Casimir bounds for a Heisenberg magnet on a Möbius ladder of four rungs

Site i has spin sᵢ and spin vector Sᵢ (ħ = 1). Enclose the lowest eigenvalue E₀ of
  (a) H = S₁·S₂ + S₁·S₅ + S₁·S₈ + 2S₂·S₃ + S₂·S₆ + S₃·S₄ + 2S₃·S₇ + S₄·S₅ + S₄·S₈ + S₅·S₆ + S₆·S₇ + 2S₇·S₈, with all spins 1
  (b) H = S₁·S₂ + S₁·S₅ + S₁·S₈ + S₂·S₃ + S₂·S₆ + S₃·S₄ + S₃·S₇ + S₄·S₅ + S₄·S₈ + S₅·S₆ + S₆·S₇ + S₇·S₈, with all spins 1/2
  (c) H = 2S₁·S₂ + S₁·S₅ + 2S₁·S₈ + S₂·S₃ + S₂·S₆ + S₃·S₄ + 2S₃·S₇ + S₄·S₅ + 2S₄·S₈ + 2S₅·S₆ + 2S₆·S₇ + 2S₇·S₈, with all spins 1/2

Bounds are rounded outwards (lower ones down, upper ones up). Percentages come from the rounded numbers as printed.

(a) Giving each term its own lowest eigenvalue, E₀ ≥ −30. Larger blocks can do better, and the addition of angular momenta solves some of them.

If the spins of two groups of sites add up to p ≥ q, the scalar product of their spin vectors is at least −q(p + 1). Allowing stars (a site with some of its neighbours), write H as the sum of the left sides in
  S₂·(S₁ + S₃ + S₆) ≥ −1·4 = −4
  S₃·(S₂ + S₄ + S₇) ≥ −4
  S₅·(S₁ + S₄ + S₆) ≥ −4
  S₇·(S₃ + S₆ + S₈) ≥ −4
  S₈·(S₁ + S₄ + S₇) ≥ −4
The shared terms add up: 1 + 1 = 2 for S₂·S₃, S₃·S₇, S₇·S₈. So E₀ ≥ −20. Allowing bipartite blocks (two groups with every bond between them) gains nothing.

For an upper bound, take the state with
  S₃ + S₆ + S₈ (spin 3) and S₂ + S₄ + S₇ (spin 3) coupled to spin 0, with scalar product −12
  the singlet S₁·S₅ = −2
In a group of sites at its largest spin p, Sᵢ acts as sᵢ/p times the group's spin, and an inner bond gives sᵢsⱼ. A bond between separate factors of the state gives ⟨Sᵢᶻ⟩⟨Sⱼᶻ⟩. This gives ⟨H⟩ = −2 + 2·(−4/3) − 4/3 − 4/3 + 2·(−4/3) − 4/3 − 4/3 + 2·(−4/3) = −46/3 ≤ −15.3333.

Hence −20 ≤ E₀ ≤ −15.3333, a gap of 30% of the trial energy's depth below the spectrum's mean (at 0). Numerically (uncertified) E₀ ≈ −17.1185, so the lower bound has 62% of the slack.

(b) Term by term, E₀ ≥ −9.

Allowing stars, write H as the sum of the left sides in
  (1/2)S₁·(S₂ + S₅ + S₈) ≥ −(1/2)·(1/2)·(5/2) = −5/8
  (1/2)S₂·(S₁ + S₃ + S₆) ≥ −5/8
  (1/2)S₃·(S₂ + S₄ + S₇) ≥ −5/8
  (1/2)S₄·(S₃ + S₅ + S₈) ≥ −5/8
  (1/2)S₅·(S₁ + S₄ + S₆) ≥ −5/8
  (1/2)S₆·(S₂ + S₅ + S₇) ≥ −5/8
  (1/2)S₇·(S₃ + S₆ + S₈) ≥ −5/8
  (1/2)S₈·(S₁ + S₄ + S₇) ≥ −5/8
Here 1/2 + 1/2 = 1 for S₁·S₂, S₁·S₅, S₁·S₈, S₂·S₃, S₂·S₆, S₃·S₄, S₃·S₇, S₄·S₅, S₄·S₈, S₅·S₆, S₆·S₇, S₇·S₈. So E₀ ≥ −5. Allowing bipartite blocks gains nothing.

For an upper bound, take a + b + c + d, where a = (1,2)(3,7)(4,8)(5,6), b = (1,5)(2,3)(4,8)(6,7), c = (1,5)(2,6)(3,4)(7,8), d = (1,8)(2,6)(3,7)(4,5) are products of singlets (↑↓ − ↓↑)/√2. Between two of them, Sᵢ·Sⱼ is −3/4 or 3/4 times the overlap if their bonds link i to j in an odd or even number of steps, and otherwise 0. So
  ⟨a|H|a⟩ = (3/4)(−1 − 1 − 1 − 1) = −3
  ⟨a|b⟩ = 1/4, ⟨a|H|b⟩ = (3/16)(−1 − 1 − 1 − 1 − 1 − 1 − 1 − 1) = −3/2
  ⟨a|c⟩ = 1/4, ⟨a|H|c⟩ = (3/16)(−1 − 1 − 1 − 1 − 1 − 1 − 1 − 1) = −3/2
  ⟨a|d⟩ = 1/4, ⟨a|H|d⟩ = (3/16)(−1 − 1 − 1 − 1 − 1 − 1 − 1 − 1) = −3/2
  ⟨b|H|b⟩ = (3/4)(−1 − 1 − 1 − 1) = −3
  ⟨b|c⟩ = 1/4, ⟨b|H|c⟩ = (3/16)(−1 − 1 − 1 − 1 − 1 − 1 − 1 − 1) = −3/2
  ⟨b|d⟩ = 1/4, ⟨b|H|d⟩ = (3/16)(−1 − 1 − 1 − 1 − 1 − 1 − 1 − 1) = −3/2
  ⟨c|H|c⟩ = (3/4)(−1 − 1 − 1 − 1) = −3
  ⟨c|d⟩ = 1/4, ⟨c|H|d⟩ = (3/16)(−1 − 1 − 1 − 1 − 1 − 1 − 1 − 1) = −3/2
  ⟨d|H|d⟩ = (3/4)(−1 − 1 − 1 − 1) = −3
and ⟨H⟩ = [−3 + 2·(−3/2) + 2·(−3/2) + 2·(−3/2) − 3 + 2·(−3/2) + 2·(−3/2) − 3 + 2·(−3/2) − 3]/[1 + 2·(1/4) + 2·(1/4) + 2·(1/4) + 1 + 2·(1/4) + 2·(1/4) + 1 + 2·(1/4) + 1] = −30/7 ≤ −4.2857.

Hence −5 ≤ E₀ ≤ −4.2857, a gap of 17% of the trial energy's depth below the spectrum's mean (at 0). Numerically E₀ ≈ −4.3885, so the lower bound has 86% of the slack.

(c) Term by term, E₀ ≥ −57/4.

Allowing stars, write H as the sum of the left sides in
  S₁·S₂ ≥ −(1/2)·(3/2) = −3/4
  S₄·S₈ ≥ −3/4
  S₁·(S₂ + S₈) ≥ −(1/2)·2 = −1
  S₃·(S₂ + S₄ + S₇) ≥ −(1/2)·(5/2) = −5/4
  S₅·(S₁ + S₄ + S₆) ≥ −5/4
  S₆·(S₂ + S₅ + S₇) ≥ −5/4
  S₇·(S₃ + S₆ + S₈) ≥ −5/4
  S₈·(S₁ + S₄ + S₇) ≥ −5/4
Here 1 + 1 = 2 for S₁·S₂, S₄·S₈, S₁·S₈, S₃·S₇, S₅·S₆, S₆·S₇, S₇·S₈. So E₀ ≥ −35/4 = −8.75. Allowing bipartite blocks gains nothing.

For an upper bound, take a + 2b + c + d, where a = (1,2)(3,4)(5,6)(7,8), b = (1,2)(3,7)(4,8)(5,6), c = (1,5)(2,3)(4,8)(6,7), d = (1,8)(2,6)(3,7)(4,5). So
  ⟨a|H|a⟩ = (3/4)(−2 − 1 − 2 − 2) = −21/4
  ⟨a|b⟩ = 1/2, ⟨a|H|b⟩ = (3/8)(−2 − 1 − 2 − 2 − 2 − 2) = −33/8
  ⟨a|c⟩ = 1/8, ⟨a|H|c⟩ = (3/32)(−2 − 1 + 2 − 1 − 1 − 1 − 2 + 1 − 2 − 2 − 2 − 2) = −39/32
  ⟨a|d⟩ = 1/8, ⟨a|H|d⟩ = (3/32)(−2 − 1 − 2 + 1 − 1 − 1 − 2 − 1 − 2 − 2 + 2 − 2) = −39/32
  ⟨b|H|b⟩ = (3/4)(−2 − 2 − 2 − 2) = −6
  ⟨b|c⟩ = 1/4, ⟨b|H|c⟩ = (3/16)(−2 − 1 − 1 − 1 − 2 − 2 − 2 − 2) = −39/16
  ⟨b|d⟩ = 1/4, ⟨b|H|d⟩ = (3/16)(−2 − 1 − 2 − 1 − 2 − 1 − 2 − 2) = −39/16
  ⟨c|H|c⟩ = (3/4)(−1 − 1 − 2 − 2) = −9/2
  ⟨c|d⟩ = 1/4, ⟨c|H|d⟩ = (3/16)(−1 − 2 − 1 − 1 − 2 − 1 − 2 − 2) = −9/4
  ⟨d|H|d⟩ = (3/4)(−2 − 1 − 2 − 1) = −9/2
and ⟨H⟩ = [−21/4 + 4·(−33/8) + 2·(−39/32) + 2·(−39/32) + 4·(−6) + 4·(−39/16) + 4·(−39/16) − 9/2 + 2·(−9/4) − 9/2]/[1 + 4·(1/2) + 2·(1/8) + 2·(1/8) + 4 + 4·(1/4) + 4·(1/4) + 1 + 2·(1/4) + 1] = −223/32 ≤ −6.9687.

Hence −8.75 ≤ E₀ ≤ −6.9687, a gap of 26% of the trial energy's depth below the spectrum's mean (at 0). Numerically E₀ ≈ −7.1889, so the lower bound has 88% of the slack.